43 particles with the Coulomb repulsion 1/r in a periodic 2D cell

43 identical classical particles lie in a periodic cell of area 43, which is a 60° rhombus. They and their images interact by v(r) = 1/r, in a uniform neutralizing background. Enclose e₀, the least value of the energy per particle e.

Bounds, including the one on the difference from the infinite crystal, are rounded outwards (lower ones down, upper ones up) after allowing for numerical error, which can move even a round value. Gaps come from the printed bounds.

The edges are 7.046, 7.046, and the wave exp(2πik·x) with indices (n₁ n₂) has k² = q/37.239, where q = n₁² + n₂² − n₁n₂. Take Ewald's split v = s + w with s = erfc(√π r)/r, and let a hat denote the Fourier transform. Then e = b + ½ Σ s(r) + ½ Σ m ŵ(k). The first sum is over a particle's partners and images, averaged over particles, and the second over k ≠ 0, with m = |Σ exp(2πik·x)|²/1849. The constant is b = [−ŝ(0) − w(0)]/2 = −2. Both sums are nonnegative, so e₀ ≥ −2.0001.

A Bravais lattice fits if its reciprocal basis has integer indices with determinant ±43. The best found are:
basis | q | first three r (partners) | ½ Σ s | ½ Σ m ŵ | e, at most
(1 7) (7 6) | 43, 43 | 1.075 (6), 1.861 (6), 2.149 (6) | 0.01974211 | 0.01974211 | −1.96051578
(4 −3) (5 7) | 37, 39 | 0.997 (2), 1.023 (2), 1.28 (2) | 0.02369 | 0.02369 | −1.95262
(1 6) (8 5) | 31, 49 | 0.912 (2), 1.147 (2), 1.237 (2) | 0.02942 | 0.02942 | −1.9411
(1 5) (9 2) | 21, 67 | 0.751 (2), 1.341 (2), 1.457 (2) | 0.081 | 0.081 | −1.838
None of 304 numerical descents beats the first.

Following Delsarte and Yudin, move a function g(x) = Σ g_k cos(2πk·x)/43 from the first sum to the second. Both stay nonnegative if g lies below s summed over images and g_k ≥ −ŵ(k), and the bound rises by [g₀ − g(0)]/2. Linear programs find g, and Taylor bounds on boxes prove the inequality. Gaps are relative to the 0.0395 between b and the upper bound. Unused waves have g_k = 0, so their ½ Σ m ŵ is dropped, which is listed for the best trial on the same scale. The relaxed (dual) optimum can give an unused wave an impossible m ≤ −0.002, and the first with k² < 5.5 is named.
q up to | waves | lower bound | gap | dropped | violated | seconds
12 | 42 | −1.9975 | 94% | 50% | m(4 3) = −0.32 | 0.09
25 | 90 | −1.9839 | 59% | 50% | m(6 3) = −0.14 | 0.1
39 | 150 | −1.9807 | 51% | 50% | m(9 5) = −0.13 | 0.1
81 | 300 | −1.9605497 | 0.086% | under 0.1% | m(10 8) = −0.050 | 0.4 (second of two passes)
124 | 450 | −1.96052180 | 0.015% | under 0.1% | – | 3.8
183 | 672 | −1.96051667 | 0.0023% | under 0.1% | – | 0.8
So −1.96051667 ≤ e₀ ≤ −1.96051578. The smallest gaps also reflect the solver's tolerance, which tightens from row to row.

Some waves of the best certificate, with m averaged over those related by symmetry (uncertified; 0 means zero within the solvers' tolerance):
indices | number | q | k | ŵ | ŵ + g_k | m, relaxed | m, trial
(1 1) | 6 | 1 | 0.164 | 4.16 | 4.20 | 0 | 0
(2 1) | 6 | 3 | 0.284 | 1.68 | 1.70 | 0 | 0
(2 2) | 6 | 4 | 0.328 | 1.26 | 1.27 | 0 | 0
(5 3) | 12 | 19 | 0.714 | 0.103 | 0.0800 | 0 | 0
(5 4) | 12 | 21 | 0.751 | 0.0796 | 0.0576 | 0 | 0
(5 5) | 6 | 25 | 0.819 | 0.0488 | 0.0284 | 0 | 0
(6 3) | 6 | 27 | 0.851 | 0.0385 | 0.0177 | 0 | 0
(6 4) | 12 | 28 | 0.867 | 0.0343 | 0.0146 | 0 | 0
(6 5) | 12 | 31 | 0.912 | 0.0243 | 0.00768 | 0 | 0
(6 6) | 6 | 36 | 0.983 | 0.0140 | 0.0019 | 0 | 0
(7 4) | 12 | 37 | 0.997 | 0.0125 | 1.4×10⁻⁶ | 0 | 0
(7 5) | 12 | 39 | 1.023 | 0.0101 | 6.6×10⁻⁸ | 0 | 0
(7 6) | 12 | 43 | 1.075 | 0.00658 | 0 | 0.50 | 0.50
(8 4) | 6 | 48 | 1.135 | 0.00390 | 5.8×10⁻⁸ | 0 | 0
(7 7) | 6 | 49 | 1.147 | 0.00352 | 1.2×10⁻⁵ | 0 | 0
(8 5) | 12 | 49 | 1.147 | 0.00352 | 0.00011 | 0 | 0
(8 6) | 12 | 52 | 1.182 | 0.00259 | 0.00055 | 0 | 0
(8 7) | 12 | 57 | 1.237 | 0.00156 | 0.00097 | 0 | 0
(9 5) | 12 | 61 | 1.280 | 0.00104 | 0.0018 | 0 | 0
(9 6) | 12 | 63 | 1.301 | 0.000856 | 0.0019 | 0 | 0

The infinite triangular crystal has e = −1.960515789. The trial matches that, and nothing in this cell is more than 8.9×10⁻⁷ lower.